Sum-rule bounds on the polarizability of SnSe

SnSe has a bond of 2.35 Å, with z pointing from Sn to Se. Ĥ is the Coulomb Hamiltonian of 8 electrons (48 more are frozen) in 8 orbitals: 11σ² 12σ² 6π⁴ of Hartree–Fock (RHF) in def2-TZVPD (whose core potential replaces a further 28 electrons, not counted in the labels), and the 4 virtual combinations spanning their coupled response to an electric field along x. Its rounded integrals define a finite-basis problem, not the continuum one. Energies are in Eh, with totals counted from E(RHF) = −2613.253 Eh. The Fock levels are 11σ −0.542, 12σ −0.345, 6π −0.332, v₁ 0.005, v₂ 0.127, v₃ 0.169 and v₄ 0.213. Percentages are uncertified weights of vectors in excitations i → a of the RHF determinant (only the largest are listed).

ψ is the lowest of 480 ¹A₁ states (in C₂v). An excited state n, at ω above it, has strength s = |⟨n|X|ψ⟩|², where X sums the electrons' coordinates. Bound α_xx = 2Σs/ω in atomic units, from the sums m_k = Σsωᵏ, which are expectation values in ψ, and a sharp floor under ω. Bounds are rounded outwards. Widths are taken from the printed bounds; other table entries, intermediate steps and diagnostics use unrounded values.

X takes ψ into 444 excited ¹B₁ states, as 38% 6π → v₂, 22% 11σ → v₁ and 18% 6π → v₃. The lowest (97% 12σ → v₁) has ω ≥ Δ = 0.161. Both ψ and Δ come from an untimed diagonalization, and are then verified. The sums are m₀ = 10.2928, m₁ = 3.80523, m₂ = 1.46567 and m₃ = 0.588202. Putting every ω at Δ gives Unsöld's α_xx ≤ 2m₀/Δ = 20.586/0.161 ≈ 128. The mean is a₁ = m₁/m₀ = 0.36970, so by convexity α_xx ≥ 20.586/0.36970 ≈ 55.6. With the variance b₁² = m₂/m₀ − a₁² ≈ 0.00572, the worst case is a 2×2 matrix with elements a₁, b₁ and a* that has one level at Δ. That needs a* = 0.161 + 0.00572/(0.36970 − 0.161) ≈ 0.1884, so α_xx ≤ 20.586/(0.36970 − 0.00572/0.1884) ≈ 60.7. From m₃ the true element is a₂ ≈ 0.4174, and 20.586/(0.36970 − 0.00572/0.4174) ≈ 57.8 is a lower bound again. In general the sums through m_2k fix k Lanczos steps, and α_xx = 2m₀/(a₁ − b₁²/(a₂ − b₂²/…)). As the derivatives of 1/ω alternate in sign, this is too low when cut off after a_k (Gauss), and too high when closed by the a* that puts a pole at Δ (Radau):
k | a_k | b_k | a* | α_xx ≥ | ≤ | width/middle
1 | 0.3697 | 0.07564 | 0.1884 | 55.6 | 60.7 | 8.8%
2 | 0.4174 | 0.2515 | 0.4373 | 57.8 | 59.1 | 2.2%
3 | 0.8577 | 0.4537 | 0.6507 | 58.30 | 58.71 | 0.70%
4 | 0.9379 | 0.3794 | 0.6622 | 58.52 | 58.65 | 0.22%
5 | 1.269 | 0.6959 | 0.9593 | 58.575 | 58.620 | 0.077%
6 | 1.438 | 0.7496 | 1.336 | 58.597 | 58.615 | 0.031%

The 6 steps take 0.7 ms. At k = 2, Gauss puts the rounded strengths 6.69 at 0.314 and 3.60 at 0.473, and Radau 0.69 at 0.161, 9.32 at 0.376 and 0.28 at 0.688. The uncertified spectrum's main lines are 1.09 at 0.273 (81% 6π → v₂), 1.96 at 0.327 (38% 6π → v₃) and 5.37 at 0.393 (72% 12σ → v₄). Radau's pole at Δ gives 15% of its bound, and the real level 8.0% of α_xx. The upper side has 35% of the unrounded slack. The oscillator strengths sum to 2m₁ = 7.61, against 8 active electrons.

For comparison, coupled Hartree–Fock with all explicit electrons and all of def2-TZVPD gives α_xx = 60.0 (uncertified). At a frequency ν < 0.161, 2/ω becomes 1/(ω − ν) + 1/(ω + ν). At k = 6, the ν² coefficient of α_xx lies in [604.3, 612.3], and α_xx(ν) in:
ν | k = 1 | k = 2 | k = 6
0.048 | [56.6, 62.8] | [59.0, 60.7] | [60.045, 60.087]
0.097 | [59.7, 72.1] | [62.9, 67.5] | [65.43, 65.73]
0.14 | [65.0, 113.2] | [69.8, 93.7] | [78.5, 83.6]

Changing Sn–Se from 2.35 Å, with new orbitals:
Sn–Se | Δ | m₀ | a₁ | b₁ | α_xx at k = 1 | at k = 6
2.00 Å | 0.184 | 9.764 | 0.3901 | 0.0798 | [50.0, 54.2] | [53.0316, 53.0386]
2.70 Å | 0.119 | 10.78 | 0.3512 | 0.0732 | [61.3, 68.8] | [64.603, 64.647]

So α_xx rises at each step from 2.00 Å to 2.70 Å.